Onsager's lower bound for Pd⁸⁺

Pd⁸⁺ (strontium-like palladium) has 38 electrons and a fixed nucleus, with H = Σᵢ(−½∇ᵢ² − 46/rᵢ) + W (continuum, nonrelativistic, atomic units), where W sums 1/rᵢⱼ over 703 pairs. Bound its lowest energy E by replacing W with a one-electron potential.

Bounds are rounded outwards (lower ones down, upper ones up). Gaps and percentages come from the printed numbers.

The Hartree–Fock determinant [Kr] 4d² ³F gives E ≤ −4920. Its repulsion, 1678, is a spherical Hartree energy of 1812 less X = 134 for exchange and self-interaction. Dropping W leaves hydrogenic shells with 2, 8, 18 and 10 electrons, so E ≥ −46²(2/2 + 8/8 + 18/18 + 10/32) ≥ −7010.

Smear each electron into a unit cloud ∝ exp(−|x − xᵢ|²/s²). By Newton's theorem two clouds repel by at most 1/rᵢⱼ, and the 38 clouds minus any screening charge σ have positive Coulomb energy, a square that we drop. If σ is a sum of Gaussians with charges q and radii a,

W ≥ Σᵢu(rᵢ) − D,  u(r) = Σq erf(r/√(a² + s²))/r − 1/(√(2π)s),  D = ΣΣqq′/√(π(a² + a′²)).

The electrons are now independent, so E is at least the sum of the 38 lowest levels of −½∇² − 46/r + u, less D. One Gaussian, with q = 31.3, a = 0.25 and s = 0.085, makes u = 31.3 erf(r/√0.069725)/r − 1/(0.085√(2π)) and D = 31.3²/(0.25√(2π)) ≤ 1563.36. Sturm counts bound the levels from below, per electron: 1s² −929.84, 2s² −147.01, 2p⁶ −143.92, 3s² −33.74, 3p⁶ −30.47, 3d¹⁰ −22.87, 4s² −16.85, 4p⁶ −15.75, 4d² −13.58, so E ≥ −3651.58 − 1563.36 ≥ −5215.

Mean radii run from 0.033 to 1.1, so let each electron take, at each r, the allowed s that makes u largest. Each row refits the parameters (the first four rows start from the later ones), and its gap is measured from −4920.

Gaussians in σ | total charge | allowed widths | E ≥ | gap | gap/X | seconds
1 | 31.3 | 0.085 | −5215 | 295 | 2.20 | 0.5
4 | 38 | 0.073 | −5154 | 234 | 1.75 | 0.5
4 | 38.1 | 0.043, 0.13 | −5085 | 165 | 1.23 | 0.5
4 | 38.04 | 0.039, 0.094, 0.24 | −5067 | 147 | 1.10 | 0.6
1 | 30.4 | all | −5153 | 233 | 1.74 | 0.3
2 | 35.2 | all | −5059 | 139 | 1.04 | 0.4
3 | 37.5 | all | −5048 | 128 | 0.955 | 1
4 | 37.9 | all | −5047 | 127 | 0.948 | 1

Of the first row's gap, more Gaussians alone remove 21%, free widths alone 21%, and both 57%.

With the single width 0.073, (q, a) = (1.3, 0.075), (6.3, 0.11), (17.5, 0.28), (12.9, 0.8) gives D ≤ 1681.42 and, per electron, the lower bounds 1s² −911.58, 2s² −139.80, 2p⁶ −134.27, 3s² −32.00, 3p⁶ −28.74, 3d¹⁰ −21.45, 4s² −12.50, 4p⁶ −11.42, 4d² −9.46, so E ≥ −3471.76 − 1681.42 ≥ −5154.

The last row's (q, a) = (1.8, 0.033), (6.2, 0.098), (16.9, 0.28), (13, 0.79) gives D ≤ 1773.43 (the unrounded sum of self-energies near 39.2, 156, 407, 85.3 and cross terms near 122, 122, 33.4, 399, 114, 296). At a few radii, with one term for each Gaussian and the smeared electron's self-energy last, adding the terms as rounded:

r | best s | u(r) | screened charge 46 − ru
0.02 | 0.023 | 47 + 69 + 68 + 19 − 17 = 186 | 42.3
0.05 | 0.032 | 31.5 + 62.9 + 67.0 + 18.5 − 12.5 = 167.4 | 37.6
0.1 | 0.048 | 17.7 + 49.9 + 64.5 + 18.4 − 8.3 = 142.2 | 31.8
0.2 | 0.079 | 9.0 + 30.2 + 56.5 + 18.1 − 5.0 = 108.8 | 24.2
0.5 | 0.18 | 3.60 + 12.39 + 32.66 + 16.05 − 2.22 = 62.48 | 14.8
1 | 0.37 | 1.80 + 6.20 + 16.86 + 11.64 − 1.08 = 35.42 | 10.6
2 | 0.84 | 0.90 + 3.10 + 8.44 + 6.41 − 0.47 = 18.38 | 9.2

Its lowest levels, beside those of the bare nucleus:

subshell | electrons | −46²/2n² | level ≥ | running sum
1s | 2 | −1058 | −881.08 | −1762.16
2s | 2 | −265 | −133.61 | −2029.38
2p | 6 | −265 | −125.49 | −2782.32
3s | 2 | −118 | −29.70 | −2841.72
3p | 6 | −118 | −26.30 | −2999.52
3d | 10 | −118 | −19.82 | −3197.72
4s | 2 | −66.1 | −8.83 | −3215.38
4p | 6 | −66.1 | −7.66 | −3261.34
4d | 2 | −66.1 | −5.62 | −3272.58

So E ≥ −3272.58 − 1773.43 ≥ −5047, and the gap of 127 is 2.6% of the upper bound's size and 7.6% of the repulsion. Deleting each Gaussian in turn, without refitting, costs 40, 207, 507 and 93.

Evaluating each step in the determinant splits the gap (uncertified):

source | first row | last row
smearing | 137 | 55
square: clouds about their spherical mean | 95 | 69
square: that mean minus σ | 52 | 1
the rest: orbital relaxation, mesh and rounding | 11 | 2

The hole energy, u minus the potential of σ, stands in for exchange. Per electron:

orbital | ⟨r⟩ | s there | exchange | hole energy | ratio
1s | 0.033 | 0.026 | −15.8 | −23.9 | 1.5
2s | 0.14 | 0.060 | −6.10 | −10.7 | 1.8
2p | 0.12 | 0.054 | −6.00 | −11.9 | 2.0
3s | 0.39 | 0.14 | −2.82 | −5.05 | 1.8
3p | 0.38 | 0.13 | −2.67 | −5.21 | 2.0
3d | 0.36 | 0.13 | −2.39 | −5.30 | 2.2
4s | 0.93 | 0.34 | −1.05 | −2.09 | 2.0
4p | 0.97 | 0.36 | −0.889 | −2.01 | 2.3
4d | 1.1 | 0.41 | −0.778 | −1.77 | 2.3

Summed over the determinant's electrons, hole energies overshoot exchange by 16, 45, 49 and 11 in shells n = 1, 2, 3 and 4. The gap is 24 times the 4d orbital's binding energy, 5.22, far too coarse for ionization energies.